First stop band for sound in a laminate of four layers

Longitudinal waves cross an infinite laminate of period 1, obeying −(p u′)′ = λ w u with λ = (2πν)². Its layers have thicknesses d = 0.1, 0.1, 0.7 and 0.1, moduli p = 20, 2, 20 and 5, and densities w = 2, 1.5, 2 and 2. Bound the frequencies ν₁ and ν₂ at the edges of the first gap.

Bounds are rounded outwards (lower ones down, upper ones up). Percentages come from the printed numbers, and those after “at least” are rounded down.

The edges are the two lowest antiperiodic eigenvalues λⱼ = 1/xⱼ, and by Hadamard's theorem the period's transfer matrix has (2 + tr T)/4 = Π(1 − λxⱼ). A layer with r = d/p, m = wd and φ² = λrm multiplies (u, pu′) by [[cos φ, r sin φ/φ], [−λm sin φ/φ, cos φ]]. The running product T is a power series with exact rational coefficients, shown here cut short and rounded:

through layer | r | m | T₁₁ | T₁₂ | T₂₁ | T₂₂
1 | 0.005 | 0.2 | 1 − 0.0005λ + 4.1667×10⁻⁸λ² | 0.005 − 8.3333×10⁻⁷λ | −0.2λ + 3.3333×10⁻⁵λ² | 1 − 0.0005λ + 4.1667×10⁻⁸λ²
2 | 0.05 | 0.15 | 1 − 0.01425λ + 1.8427×10⁻⁵λ² | 0.055 − 0.00010708λ | −0.35λ + 0.0010458λ² | 1 − 0.005λ + 5.3229×10⁻⁶λ²
3 | 0.035 | 1.4 | 1 − 0.051λ + 0.00060424λ² | 0.09 − 0.0019154λ | −1.75λ + 0.041004λ² | 1 − 0.1065λ + 0.0010066λ²
4 | 0.02 | 0.2 | 1 − 0.088λ + 0.0015503λ² | 0.11 − 0.0042388λ | −1.95λ + 0.0548375λ² | 1 − 0.1265λ + 0.0016154λ²

The full, unrounded product has
(2 + tr T)/4 ≈ 1 − 0.053625 λ + 0.0007914219 λ² − 4.520816×10⁻⁶ λ³ + 1.352417×10⁻⁸ λ⁴ − 2.485927×10⁻¹¹ λ⁵ + …

The xⱼ are the Green's operator's eigenvalues, all positive, and Newton's identities give its traces sₙ = Σ xⱼⁿ:
s₁ = Σr Σm/4 = 0.11×1.95/4 = 0.053625
s₂ ≈ 0.053625 s₁ − 0.0007914219 × 2 ≈ 0.001292797
s₃ ≈ 0.053625 s₂ − 0.0007914219 s₁ + 4.520816×10⁻⁶ × 3 ≈ 4.044869×10⁻⁵
s₄ ≈ 0.053625 s₃ − 0.0007914219 s₂ + 4.520816×10⁻⁶ s₁ − 1.352417×10⁻⁸ × 4 ≈ 1.334245×10⁻⁶
s₅ ≈ 0.053625 s₄ − 0.0007914219 s₃ + 4.520816×10⁻⁶ s₂ − 1.352417×10⁻⁸ s₁ + 2.485927×10⁻¹¹ × 5 ≈ 4.478047×10⁻⁸

Since x₁ ≤ s₁, ν₁ ≥ 0.687 (Lyapunov, Krein). The ratio sₙ/sₙ₋₁ bounds x₁ from below, being a weighted mean of the xⱼ. Likewise the roots of (s₃ − xs₂)(s₅ − xs₄) = (s₄ − xs₃)² are Ritz values, and bound x₁ and x₂ from below. From these s₂ to s₅, x² − 0.0441790x + 0.000350199 ≈ 0, so x₁ ≥ 0.033826 and x₂ ≥ 0.0103. Each leaves less of s₅ for the other: x₁⁵ + x₂⁵ ≤ s₅, with x₂ ≤ x₁, gives x₁ ≤ 0.033884 and x₂ ≤ 0.0138. The exact traces confirm all four. Without rounding, in terms of ν = 1/(2π√x), and ending at other traces, against a true gap of about 0.6107 (uncertified, from the roots of 2 + tr T):

last trace | ν₁ | ν₂ | share of the gap proved
1 | ≥ 0.687 | ≥ 0.971 | none
2 | [0.839, 1.026] | ≥ 0.998 | none
3 | [0.859, 0.900] | ≥ 1.08 | 29.5%
4 | [0.8633, 0.8717] | [1.19, 2.18] | 52.1%
5 | [0.86462, 0.86536] | [1.35, 1.57] | 79.4%
6 | [0.864791, 0.864844] | [1.441, 1.492] | 94.3%
7 | [0.8648048, 0.8648087] | [1.467, 1.479] | 98.6%
8 | [0.8648058, 0.8648062] | [1.4737, 1.4763] | 99.7%
9 | [0.8648059, 0.8648060] | [1.47510, 1.47566] | 99.9%

Nine traces take 19 ms and forbid 0.8648060 < ν < 1.47510, a band 52% as wide as its central frequency. By their upper bounds, the two edges supply at least 63% and 21% of s₁, and 96% and 3.8% of s₃. The travel time is Σ√(rm) ≈ 0.0316 + 0.0866 + 0.221 + 0.0632, so Bragg's condition gives ν ≈ 1.24, inside the gap.